The 2pσ level of FHe¹⁰⁺ at R = 0.3 bohr

An electron in ℝ³ has H = −½Δ − 9/r_A − 2/r_B in atomic units, with A and B fixed 0.3 apart. In ξ = (r_A+r_B)/0.3 and η = (r_B−r_A)/0.3, 2pσ has axial angular momentum m = 0, no node in ξ and one node in η. We enclose the 2pσ eigenvalue E.

Bounds are rounded outwards (lower ones down, upper ones up). Gaps and percentages come from the printed numbers, unless stated otherwise.

At R = 0 the level is the 2p state of charge 11, at −121/8. 1sσ and 2pσ never cross, so at large R they end at −81/2 (n = 1 on A) and −81/8 (n = 2 on A), 2pσ with parabolic numbers n₁ = 0, n₂ = 1.

With E = −(200/9)p², 2r_Ar_B(H−E) splits into
X = −∂(ξ²−1)∂ + p²(ξ²−1) − 3.3ξ on ξ > 1 and Y = −∂(1−η²)∂ + p²(1−η²) − 2.1η on |η| < 1.
Let α be X's lowest eigenvalue, and β Y's second. Both grow with p, and they cancel at the p of 2pσ. So any p and λ with α ≥ λ ≥ −β prove E ≥ −(200/9)p², and the reverse inequalities prove the reverse.

For a lower bound take p = 0.867 and λ = −2.69, and put ν = 3.3/2p = 550/289 and x = 1.734(ξ−1). Expand in Laguerre functions, f = e^(−x/2) Σ cₖLₖ(x). X is the diagonal 3.468(k+1/2) − ν(ν−1) − 3.3, plus D†D with D = x d/dx + x/2 − 261/289. D†D is a sum of squares that link neighbouring k. Dropping the squares that reach k ≥ 2 can only lower X + 2.69. It leaves a diagonal tail ≥ 6.34 and this form, exact in the proof and rounded here:
−0.5947c₀² + 2.873c₁² + (0.9031c₀ + c₁)².
Gaussian elimination, here and below on the exact form, gives the pivots 0.221 (c₀), 0.181 (c₁). Each negative one counts an eigenvalue under λ, and with no negative pivot, α ≥ −2.69.

On series Σ (2l+1)uₗPₗ(η) of Legendre polynomials, Y − 2.69 has the form Σ [(2l+1)(l²+l−4.79)uₗ² + 2.1(l+1)(uₗ−uₗ₊₁)² + 0.751689(l+1)(l+2)(uₗ−uₗ₊₂)²/(2l+3)]. Dropping the squares that reach l ≥ 5 leaves a tail ≥ 25.21 and this symmetric 5×5 band matrix:
l | diagonal | to l+1 | to l+2 | pivot
0 | −2.189 | −2.1 | −0.5011 | −2.19
1 | −1.168 | −4.2 | −0.9020 | 0.847
2 | 18.34 | −6.3 | −1.289 | 2.12
3 | 66.07 | −8.4 | – | 15.4
4 | 146.6 | – | – | 132
With one negative pivot, β ≥ 2.69 and E ≥ −(200/9)(0.867)² ≥ −16.71.

For an upper bound keep every square, but set the coefficients with k ≥ 2 or l ≥ 5 to zero, which can only raise α and β. At p = 0.86, λ = −2.7 and ν = 165/86, X + 2.7 gives
−0.6424c₀² + 2.798c₁² + (0.9186c₀ + c₁)² + (−0.08140c₁)²,
which is about −0.32 at (c₀, c₁) = (4, −1), so α < −2.7. Y − 2.7 gives Σ [(2l+1)(l²+l−4.8)uₗ² + 2.1(l+1)(uₗ−uₗ₊₁)² + 0.7396(l+1)(l+2)(uₗ−uₗ₊₂)²/(2l+3)]:
l | diagonal | to l+1 | to l+2 | pivot
0 | −2.207 | −2.1 | −0.4931 | −2.21
1 | −1.212 | −4.2 | −0.8875 | 0.786
2 | 18.26 | −6.3 | −1.268 | 0.657
3 | 67.63 | −8.4 | – | −102
4 | 159.0 | – | – | 165
With 2 negative pivots, β < 2.7 and E < −16.43.

Keeping N Laguerre and L Legendre terms, and tuning p, gives these bounds on E. The spreads are the distances between the two bounds on α, and on β, at the true p.
N | L | α spread | β spread | lower | upper | gap/(−E) | time
0 | 0 | – | – | −63.4 | none | – | 5 ms
2 | 3 | 0.0004 | 0.3 | −18.6 | −16.5 | 13% | 6 ms
2 | 5 | 0.0004 | 0.0005 | −16.6166 | −16.6110 | 0.034% | 6 ms
3 | 7 | 2×10⁻⁵ | 6×10⁻⁸ | −16.61209 | −16.61197 | 0.00072% | 6 ms
4 | 7 | 2×10⁻⁶ | 6×10⁻⁸ | −16.6120233 | −16.6120135 | 5.9×10⁻⁵% | 6 ms
5 | 7 | 2×10⁻⁷ | 6×10⁻⁸ | −16.6120186 | −16.6120169 | 1.0×10⁻⁵% | 6 ms
The first row, with no squares, solves 2p + 1.65/p − 2.7225/p² = 3.4. With long cuts but one whole group of squares omitted, the bound is −44.0 without 2.1(1−η) (165% too low), −19.7 without p²(1−η²) (19% too low) and −19.6 without D†D (18% too low).

Uncertified, the eigenfunctions of X and Y for 2pσ have ⟨ξ⟩ = 1.896, ⟨ξ²⟩ = 4.255, ⟨η⟩ = −0.262 and ⟨η²⟩ = 0.484. So ⟨1/r_A⟩ = (20/3)(1.896 − 0.262)/(4.255 − 0.484) = 2.89, ⟨1/r_B⟩ = (20/3)(1.896 + 0.262)/(4.255 − 0.484) = 3.82. Their unrounded values give ⟨−½Δ⟩ = 17.0 and, by the virial theorem, dE/dR = −1.3.

Changing B's charge at R = 0.3, cuts that reach a gap of 0.01% before rounding give:
Z_B | p | N | L | E
0 | 0.68 | 2 | 6 | [−10.126, −10.124]
0.5 | 0.72 | 2 | 6 | [−11.542, −11.541]
1 | 0.77 | 2 | 6 | [−13.091, −13.090]
1.5 | 0.82 | 3 | 6 | [−14.780, −14.778]
2 | 0.86 | 3 | 6 | [−16.613, −16.611]
2.5 | 0.91 | 3 | 6 | [−18.595, −18.594]
3 | 0.97 | 3 | 6 | [−20.730, −20.728]